Frustrating spins 3/2 on a 6-site fragment of the face-centred cubic lattice

All 6 sites have spin s = 3/2. H = Σ J Sᵢ·Sⱼ over 10 bonds:
J = 1 on 1–2, 1–3, 1–4, 2–5, 4–5, 5–6
J = x on 1–5, 2–4, 2–6, 3–4
As x rises from 0, bound the first point x* at which the ground state's total spin changes.

Bounds are rounded outwards (lower ones down, upper ones up), and the intercepts and slopes of the states' lines are rounded up. Percentages come from the printed bounds.

Write H = A + xB. For x ≤ 0, Lieb–Mattis applies to the sublattices {1,5} and {2,3,4,6}, of spins 2×3/2 = 3 and 4×3/2 = 6, so S = 3. Let E be the lowest energy with S = 3, and F that of the other 9 sectors. Certified diagonalization (<0.1 s) gives, at x = 0:
S | multiplets | energy ≥ | slope ⟨B⟩ ≤
0 | 34 | −12.824 | 3.614
1 | 90 | −14.100 | 5.212
2 | 120 | −15.249 | 6.874
3 | 120 | −16.313 | 8.604
4 | 96 | −13.341 | 8.620
5 | 64 | −9.624 | 8.606
6 | 35 | −5.122 | 8.611
The 3 sectors left out have energy ≥ 0.206.

Split B into solvable pieces, with S(…) summing spins:
  0.5 S₂·S(4,6) ≥ −0.5×(3/2)×(3 + 1) = −3; likewise S₄·S(2,3)
  S₁·S₅ ≥ −(3/2)×(3/2 + 1) = −3.75
  0.5 S₂·S₆ ≥ −0.5×(3/2)×(3/2 + 1) = −1.875; likewise S₃·S₄
Pairs in several pieces get their full J: 2×0.5 = 1 on 2–4, 2–6 (and pairs equivalent by symmetry). So B ≥ −2×3 − 3.75 − 2×1.875 = −13.5. By Weyl, F ≥ −15.249 − 13.5x while E's state at x = 0 gives E ≤ −16.312 + 8.604x, so x* ≥ 1.063/22.104 ≥ 0.0480.

E and F are concave, so they lie above their chords and below their states' lines ⟨A⟩ + x⟨B⟩. The spin holds while one of E's lines is under F's chords, and has changed once one of F's lines is under E's chords. A coarse scan first finds the spin changed at x = 0.5, so start there.
x = 0.5: E ≥ −12.158 with line −16.003 + 7.694x, and F ≥ −12.913 (S = 0) with line −9.99 − 5.844x.
  −16.312 + 8.604x minus F's chord is −1.063 at 0 and 0.903 at 0.5, so x* ≥ 0.5×1.063/1.966 ≥ 0.27.
  −9.99 − 5.844x minus E's chord is 6.323 at 0 and −0.754 at 0.5, so x* ≤ 0.5×6.323/7.077 ≤ 0.45.
x = 0.4: E ≥ −12.949 with line −16.184 + 8.09x, and F ≥ −12.967 (S = 2) with line −14.549 + 3.957x.
  −16.184 + 8.09x minus F's chord is −0.935 at 0 and 0.019 at 0.4, so x* ≥ 0.4×0.935/0.954 ≥ 0.3920.
  −14.549 + 3.957x minus E's chord is 1.764 at 0 and −0.0172 at 0.4, so x* ≤ 0.4×1.764/1.7812 ≤ 0.3962.
x = 0.395: E ≥ −12.9891 with line −16.1895 + 8.1027x, and F ≥ −12.9866 (S = 2) with line −14.5723 + 4.0149x.
  [0, 0.395] is safe: at worst, at 0.395, −12.988 < −12.987.
  −16.1895 + 8.1027x minus F's chord is −0.0023335 at 0.395 and 0.01858 at 0.4, so x* ≥ 0.395 + 0.005×0.0023335/0.0209135 ≥ 0.3955.
  −14.5723 + 4.0149x minus E's chord is 0.0026855 at 0.395 and −0.01734 at 0.4, so x* ≤ 0.395 + 0.005×0.0026855/0.0200255 ≤ 0.3957.

So 0.3955 ≤ x* ≤ 0.3957. The width is 0.051% of the lower end, and Weyl's bound reached 12% of that end. To first order in x, S = 2 would cross at (−15.249 + 16.313)/(8.604 − 6.874) ≈ 0.615. Classical spins start to cant near 0.382. Further diagonalization finds a ground state with S = 2 at x = 0.397; S = 0 at x = 0.5, 1, 1.5, 2, 3, 5 and 10.